Frustrating spins 1 on a fan of 5 triangles

All 7 sites have spin s = 1. H = Σ J Sᵢ·Sⱼ over 11 bonds:
J = 2 on 2–3, 4–5
J = 1 on 1–7, 2–7, 5–7, 6–7
J = x on 1–2, 3–4, 3–7, 4–7, 5–6
As x rises from 0, bound the first point x* at which the ground state's total spin changes.

Bounds are rounded outwards (lower ones down, upper ones up), and the intercepts and slopes of the states' lines are rounded up. Percentages come from the printed bounds.

Write H = A + xB. For x ≤ 0, Lieb–Mattis applies to the sublattices {1,2,5,6} and {3,4,7}, of spins 4×1 = 4 and 3×1 = 3, so S = 1. Let E be the lowest energy with S = 1, and F that of the other 7 sectors. Certified diagonalization (<0.1 s) gives, at x = 0:
S | multiplets | energy ≥ | slope ⟨B⟩ ≤
0 | 36 | −10.895 | 2.482
1 | 91 | −11.832 | 2.898
2 | 105 | −10.718 | 3.080
3 | 84 | −8.982 | 2.942
4 | 49 | −6.180 | 3.443
The 3 sectors left out have energy ≥ −2.409.

Split B into solvable pieces, with S(…) summing spins:
  0.5 S(3,4,7)² ≥ 0
  S₁·S₂ ≥ −1×(1 + 1) = −2; likewise S₅·S₆
Subtract the squares' s(s+1) terms, 1.5×2 = 3. So B ≥ −2×2 − 3 = −7. By Weyl, F ≥ −10.895 − 7x while E's state at x = 0 gives E ≤ −11.831 + 2.898x, so x* ≥ 0.936/9.898 ≥ 0.0945.

E and F are concave, so they lie above their chords and below their states' lines ⟨A⟩ + x⟨B⟩. The spin holds while one of E's lines is under F's chords, and has changed once one of F's lines is under E's chords. A coarse scan first finds the spin changed at x = 1.5, so start there.
x = 1.5: E ≥ −14.286 with line −7.696 − 4.393x, and F ≥ −14.375 (S = 0) with line −6.724 − 5.1x.
  −11.831 + 2.898x minus F's chord is −0.936 at 0 and 6.891 at 1.5, so x* ≥ 1.5×0.936/7.827 ≥ 0.17.
  −6.724 − 5.1x minus E's chord is 5.108 at 0 and −0.088 at 1.5, so x* ≤ 1.5×5.108/5.196 ≤ 1.48.
x = 1: E ≥ −12.323 with line −9.011 − 3.311x, and F ≥ −12.039 (S = 0) with line −7.902 − 4.135x.
  −11.831 + 2.898x minus F's chord is −0.936 at 0 and 3.106 at 1, so x* ≥ 1×0.936/4.042 ≥ 0.23.
  −6.724 − 5.1x minus E's chord is 0.499 at 1 and −0.088 at 1.5, so x* ≤ 1 + 0.5×0.499/0.587 ≤ 1.43.
x = 0.5: E ≥ −11.218 with line −10.851 − 0.733x, and F ≥ −10.505 (S = 0) with line −9.784 − 1.44x.
  [0, 0.5] is safe: at worst, where two of E's lines meet at 0.98/3.631, −11.048 < −10.685.
  [0.5, 1] is safe: at worst, where two of E's lines meet at 1.84/2.578, −11.374 < −11.161.
  −9.011 − 3.311x minus F's chord is −0.283 at 1 and 0.3975 at 1.5, so x* ≥ 1 + 0.5×0.283/0.6805 ≥ 1.20.
x = 1.3: E ≥ −13.439 with line −8.156 − 4.062x, and F ≥ −13.385 (S = 0) with line −7.16 − 4.788x.
  [1, 1.3] is safe: at worst, at 1.3, −13.436 < −13.385.
  −8.156 − 4.062x minus F's chord is −0.0516 at 1.3 and 0.126 at 1.5, so x* ≥ 1.3 + 0.2×0.0516/0.1776 ≥ 1.358.
  −6.724 − 5.1x minus E's chord is 0.085 at 1.3 and −0.088 at 1.5, so x* ≤ 1.3 + 0.2×0.085/0.173 ≤ 1.399.
x = 1.42: E ≥ −13.9388 with line −7.8706 − 4.2733x, and F ≥ −13.9715 (S = 0) with line −6.8946 − 4.9836x.
  −7.8706 − 4.2733x minus F's chord is −0.04089 at 1.3 and 0.032814 at 1.42, so x* ≥ 1.3 + 0.12×0.04089/0.073704 ≥ 1.366.
  −6.8946 − 4.9836x minus E's chord is 0.06572 at 1.3 and −0.032512 at 1.42, so x* ≤ 1.3 + 0.12×0.06572/0.098232 ≤ 1.381.
x = 1.37: E ≥ −13.7272 with line −7.9861 − 4.1905x, and F ≥ −13.7242 (S = 0) with line −7.0037 − 4.9054x.
  [1.3, 1.37] is safe: at worst, at 1.37, −13.727 < −13.725.
  −7.9861 − 4.1905x minus F's chord is −0.002885 at 1.37 and 0.03489 at 1.42, so x* ≥ 1.37 + 0.05×0.002885/0.037775 ≥ 1.3738.
  −7.0037 − 4.9054x minus E's chord is 0.003102 at 1.37 and −0.030568 at 1.42, so x* ≤ 1.37 + 0.05×0.003102/0.03367 ≤ 1.3747.

So 1.3738 ≤ x* ≤ 1.3747. The width is 0.066% of the lower end, and Weyl's bound reached 6.9% of that end. To first order in x, S = 0 would cross at (−10.895 + 11.832)/(2.898 − 2.482) ≈ 2.25. Classical spins start to cant near 0.186. Further diagonalization finds a ground state with S = 0 at x = 1.38, 1.5, 2, 3, 5 and 10.